Ising model on the cation lattice of the Th₃P₄ structure type, with J₁, J₂ and h

The infinite cation lattice of the Th₃P₄ structure type has sites (1,0,−2), (−2,1,0), (2,3,0), (0,−2,1), (3,0,2), (0,2,3), repeated with periods (4,4,4), (4,−4,4) and (−4,4,4), with metric R² = x² + y² + z². Each site has a spin σ = ±1, and H = Σ J σᵢσⱼ − Σ h σᵢ, counting each pair once, with couplings labelled by symmetry class.

class | R² | example | pairs per site
1 | 14 | (−2,1,0) to (0,−2,1) | 4
2 | 20 | (−2,1,0) to (2,3,0) | 2

Bound the ground-state energy per site, E₀, for (J₁, J₂, h) = (1, 1, 2), (−4, 1, 1), (2, −1, 3) and (3, 1, 11).

With spatial averages M = ⟨σ⟩ and C = ⟨σᵢσⱼ⟩, the energy per site is E = 4J₁C₁ + 2J₂C₂ − hM. An inequality that holds in every state of a small cluster can be averaged over all the cluster's symmetry images. That makes it a linear constraint on these moments in any configuration, periodic or not. Below, a, b, c, … are the values on a cluster's sites, in order, and brackets give the classes of their pairs. Each step adds a constraint that the last optimum violates, and minimizes E again. The steps were picked from a wider search, with the final certificate known.

For (1, 1, 2), E = −2M + 4C₁ + 2C₂. Term by term, E ≥ −8 at the moments (M, C₁, C₂) = (1, −1, −1).
On the pair a (−2,1,0), b (2,3,0) [in class 2], L₁ = ⟨(1−a)(1−b)⟩ = 1 − 2M + C₂ ≥ 0. It was −2 at the last optimum; now linear programming gives E ≥ −6 at (0, −1, −1).
On the equilateral triangle a (1,0,−2), b (−2,1,0), c (0,−2,1) [all pairs in class 1], ⟨(a+b+c)²⟩ = 3 + 6C₁ ≥ 1, as the sum is odd, so L₂ = 1 + 3C₁ ≥ 0. It was −2; now E ≥ −10/3 at (0, −1/3, −1).
On (1,0,−2), (−2,1,0), (2,3,0) [ab, ac in class 1; bc in 2], (a+b+c)² ≥ 1 gives L₃ = 1 + 2C₁ + C₂ ≥ 0. It was −2/3; now E ≥ −8/3 at (1/3, −1/3, −1/3).
On the tetrahedron a (1,0,−2), b (−1,4,−2), c (−2,1,0), d (2,3,0) [ac, ad, bc, bd in 1; ab, cd in 2], ⟨(a+b+c+d−1)²⟩ = 5 − 8M + 8C₁ + 4C₂ ≥ 1, so L₄ = 1 − 2M + 2C₁ + C₂ ≥ 0. It was −2/3; now E ≥ −2 at (0, −1/3, −1/3).
The certificate is E + 2 = L₃ + L₄, in which no term is negative. From above, a search of periodic cells suggests σ = −1 only where x − y + z ≡ 3 mod 4 (6-site cell). Per cell 12 of 24 and 12 of 12 pairs are antiparallel, and the moments are (0, 0, −1), so E₀ = −2.
Relative to the ordering energy (a uniformly random configuration’s energy minus this one’s), 2, the gap went 300%, 200%, 67%, 33%, 0, and dropping one constraint reopens it to 33% (L₃) or 33% (L₄).

For (−4, 1, 1), E = −M − 16C₁ + 2C₂. With L₁ to L₄, E ≥ −18 at (0, 1, −1).
On the sites of L₃, (b+c−a)² ≥ 1 gives L₅ = 1 − 2C₁ + C₂ ≥ 0. It was −2; now E ≥ −15 at (1, 1, 1).
The certificate is E + 15 = (1/2)L₁ + (3/2)L₅ + 13(1 − C₁). Take σ = +1 everywhere. Per cell 0 of 24 and 0 of 12 pairs are antiparallel, which matches the optimum, so E₀ = −15.
Relative to the ordering energy, 15, the gap went 20%, 0, and dropping one constraint reopens it to 20% (L₅). Dropping just L₁ costs nothing. For general couplings the multipliers are h/2 on L₁, (4J₂ − h)/2 on L₅ and h − 4J₁ − 4J₂ on (1 − C₁). Varying h alone, the proof holds for 0 ≤ h ≤ 4.

For (2, −1, 3), E = −3M + 8C₁ − 2C₂. With L₁ to L₅, E ≥ −20/3 at (2/3, −1/3, 1).
On (−2,1,0), (0,−2,1) [in class 1], L₆ = ⟨(1−a)(1−b)⟩ = 1 − 2M + C₁ ≥ 0. It was −2/3; now E ≥ −17/3 at (1/3, −1/3, 1).
The certificate is E + 17/3 = (13/6)L₂ + (3/2)L₆ + 2(1 − C₂). Take σ = −1 only where x ≡ 1 mod 2 (6-site cell). Per cell 16 of 24 and 0 of 12 pairs are antiparallel, which matches the optimum, so E₀ = −17/3.
Relative to the ordering energy, 17/3, the gap went 18%, 0, and dropping one constraint reopens it to 76% (L₂) or 18% (L₆). As M = 1/3 + (1/6)L₂ − (1/2)L₆, any configuration within ε of E₀ has 1/3 − (1/3)ε ≤ M ≤ 1/3 + (1/13)ε.

For (3, 1, 11), E = −11M + 12C₁ + 2C₂. With L₁ to L₆, E ≥ −7 at (1/3, −1/3, 1/3).
On a (1,0,−2), b (−2,1,0), c (6,1,0), d (2,3,0), e (0,−2,1), f (0,6,1), g (3,0,2), k (5,4,2), l (0,2,3), m (2,5,4), o (4,2,5), p (1,0,6), add these lines, whose means follow the arrows:
  −(a + b + e) − 3(c + f + p) − 5(d + g + l) − 7(k + m + o) → −48M
  3(ck + fm + km + ko + mo + op) + 2(cg + df + dk + go + lm + lp) + ab + ad + ae + be + bl + dg + dl + eg + gl → 39C₁
  2(dm + gk + lo) − (ag + bd + el) → 3C₂
  co + do + fk + gm + kl + mp − 2(ac + bf + ep) → 0, in a further class 3, with R² = 30
  cm + fo + kp − (ak + bm + eo) → 0, in a further class 5, with R² = 48
Over 2¹² states the least sum is −26, so L₇ = 26 − 48M + 39C₁ + 3C₂ ≥ 0. It was −2; now E ≥ −20/3 at (2/7, −1/3, 5/21).
The certificate is E + 20/3 = (5/6)L₂ + (3/2)L₄ + (1/6)L₇. Take σ = −1 only at (4,−2,−1), (6,1,0), (2,3,0), (0,−2,1), (−5,0,2), (0,2,3), (2,−3,4), (6,−1,4), (4,2,5), with periods (8,8,0), (8,0,8), (0,8,8) (24-site cell). Per cell 64 of 96 and 20 of 48 pairs are antiparallel, and the moments are (1/4, −1/3, 1/6), so −20/3 ≤ E₀ ≤ −77/12. The gap, (1/6)·(3/2) = 1/4, comes from L₇ = 3/2. The search did not close it.
Relative to the ordering energy, 77/12, the gap went 9.1%, 3.9%, and dropping one constraint widens it to 20% (L₂), 16% (L₄) or 9.1% (L₇). The simpler choice of σ = −1 only where x ≡ 1 mod 2 (6-site cell) has moments (1/3, −1/3, 1), so the certificate's nonzero term is L₄ = 2/3, and it lies (3/2)·(2/3) = 1 above the lower bound.

The searches whose results were kept took 1 s.